Temple's inequality for a hindered plane rotor

(a) A plane rotor has H = −d²/dθ² + V with V = 4 cos 2θ + (1/4) cos 4θ, on 2π-periodic functions and in units of its rotational constant. E₀ is its lowest energy among states odd in θ. Enclose E₀ from the mean and variance of H in simple states, with a proved bound on the next level.
(b) As in (a), with V = 4 cos 2θ + (1/2) cos 4θ.
(c) As in (a), with V = 4 cos 2θ + cos 4θ.

Bounds are rounded outwards (lower ones down, upper ones up), and energy variances are rounded up. Gaps and percentages come from the rounded numbers as printed.

(a) Writing ψ = f(θ) sin θ turns H into −∇² + V on f, where ∇²f = f″ + 2f′ cot θ, with weight sin²θ, and V gains the constant 1. With c = cos θ ∈ [−1, 1] and the constant 1 included, V = 2c⁴ + 6c² − 11/4.

Let E₁ be the next level in this sector. Without V, level n is n(n + 2). Since
  V + 11/4 = 2c⁴ + 6c² ≥ 0
min–max gives E₁ ≥ 3 − 11/4 = 1/4.

If E₁ ≥ ρ, then (H − E₀)(H − ρ) ≥ 0, so a state of mean energy η < ρ and variance σ² gives Temple's bounds η − σ²/(ρ − η) ≤ E₀ ≤ η. Take ρ = 1/4.

For f = 1 − 3c²/5, (H + 1)f = −6c⁶/5 − 8c⁴/5 + 9c²/4 − 11/20. Averaging over the normalized measure, ⟨cⁿ⁺²⟩/⟨cⁿ⟩ = (n + 1)/(n + 4) and odd moments vanish, so ⟨c²⟩ = 1/4, ⟨c⁴⟩ = 1/8, ⟨c⁶⟩ = 5/64, ⟨c⁸⟩ = 7/128, ⟨c¹⁰⟩ = 21/512 and ⟨c¹²⟩ = 33/1024. Then
  ‖f‖² = ⟨9c⁴/25 − 6c²/5 + 1⟩ = 9/200 − 3/10 + 1 = 149/200
  (f, (H + 1)f) = ⟨18c⁸/25 − 6c⁶/25 − 59c⁴/20 + 129c²/50 − 11/20⟩ = 63/1600 − 3/160 − 59/160 + 129/200 − 11/20 = −81/320
  ‖(H + 1)f‖² = ⟨36c¹²/25 + 96c¹⁰/25 − 71c⁸/25 − 147c⁶/25 + 2729c⁴/400 − 99c²/40 + 121/400⟩ = 297/6400 + 63/400 − 497/3200 − 147/320 + 2729/3200 − 99/160 + 121/400 = 161/1280
so η = −1 + (−81/320)/(149/200) = −1597/1192 and σ² = (161/1280)/(149/200) − (405/1192)² < 0.0534. Thus E₀ ≥ −1597/1192 − 0.0534/(1/4 + 1597/1192) > −1.3734.

So −1.3734 ≤ E₀ ≤ −1.3397, a gap of 1.4% of the height above the bottom of the well (2.41). Numerically (uncertified) E₀ ≈ −1.34211. On the same scale the lower bound misses it by 1.3%, and the upper by 0.10%. By Eckart's inequality this state has a squared overlap of at least (ρ − η)/(ρ − E₀) ≥ (1895/1192)/(1/4 + 1.3734) ≥ 0.979 with the true one.

(b) With c = cos θ ∈ [−1, 1] and the constant 1 included, V = 4c⁴ + 4c² − 5/2.

Without V, level n is n(n + 2). Since
  V + 5/2 = 4c⁴ + 4c² ≥ 0
min–max gives E₁ ≥ 3 − 5/2 = 1/2.

Take ρ = 1/2.

For f = 1 − 3c²/5, (H + 1)f = −12c⁶/5 + 8c⁴/5 + c²/10 − 3/10. Averaging over the normalized measure, ⟨cⁿ⁺²⟩/⟨cⁿ⟩ = (n + 1)/(n + 4) and odd moments vanish, so ⟨c²⟩ = 1/4, ⟨c⁴⟩ = 1/8, ⟨c⁶⟩ = 5/64, ⟨c⁸⟩ = 7/128, ⟨c¹⁰⟩ = 21/512 and ⟨c¹²⟩ = 33/1024. Then
  ‖f‖² = ⟨9c⁴/25 − 6c²/5 + 1⟩ = 9/200 − 3/10 + 1 = 149/200
  (f, (H + 1)f) = ⟨36c⁸/25 − 84c⁶/25 + 77c⁴/50 + 7c²/25 − 3/10⟩ = 63/800 − 21/80 + 77/400 + 7/100 − 3/10 = −177/800
  ‖(H + 1)f‖² = ⟨144c¹²/25 − 192c¹⁰/25 + 52c⁸/25 + 44c⁶/25 − 19c⁴/20 − 3c²/50 + 9/100⟩ = 297/1600 − 63/200 + 91/800 + 11/80 − 19/160 − 3/200 + 9/100 = 5/64
so η = −1 + (−177/800)/(149/200) = −773/596 and σ² = (5/64)/(149/200) − (177/596)² < 0.0167. Thus E₀ ≥ −773/596 − 0.0167/(1/2 + 773/596) > −1.30628.

So −1.30628 ≤ E₀ ≤ −1.29697, a gap of 0.42% of the height above the bottom of the well (2.20). Numerically (uncertified) E₀ ≈ −1.297733. On the same scale the lower bound misses it by 0.39%, and the upper by 0.035%. By Eckart's inequality this state has a squared overlap of at least (ρ − η)/(ρ − E₀) ≥ (1071/596)/(1/2 + 1.30628) ≥ 0.9948 with the true one.

(c) With c = cos θ ∈ [−1, 1] and the constant 1 included, V = 8c⁴ − 2.

Without V, level n is n(n + 2). Since
  V + 2 = 8c⁴ ≥ 0
min–max gives E₁ ≥ 3 − 2 = 1.

Take ρ = 1.

For f = 1 − c²/2, (H + 1)f = −4c⁶ + 8c⁴ − 7c²/2. Averaging over the normalized measure, ⟨cⁿ⁺²⟩/⟨cⁿ⟩ = (n + 1)/(n + 4) and odd moments vanish, so ⟨c²⟩ = 1/4, ⟨c⁴⟩ = 1/8, ⟨c⁶⟩ = 5/64, ⟨c⁸⟩ = 7/128, ⟨c¹⁰⟩ = 21/512 and ⟨c¹²⟩ = 33/1024. Then
  ‖f‖² = ⟨c⁴/4 − c² + 1⟩ = 1/32 − 1/4 + 1 = 25/32
  (f, (H + 1)f) = ⟨2c⁸ − 8c⁶ + 39c⁴/4 − 7c²/2⟩ = 7/64 − 5/8 + 39/32 − 7/8 = −11/64
  ‖(H + 1)f‖² = ⟨16c¹² − 64c¹⁰ + 92c⁸ − 56c⁶ + 49c⁴/4⟩ = 33/64 − 21/8 + 161/32 − 35/8 + 49/32 = 5/64
so η = −1 + (−11/64)/(25/32) = −61/50 and σ² = (5/64)/(25/32) − (11/50)² = 129/2500. Thus E₀ ≥ −61/50 − (129/2500)/(1 + 61/50) = −46/37 > −1.2433.

So −1.2433 ≤ E₀ ≤ −1.2200, a gap of 1.3% of the height above the bottom of the well (1.78). Numerically (uncertified) E₀ ≈ −1.22192. On the same scale the lower bound misses it by 1.2%, and the upper by 0.11%. By Eckart's inequality this state has a squared overlap of at least (ρ − η)/(ρ − E₀) ≥ (111/50)/(1 + 1.2433) ≥ 0.989 with the true one.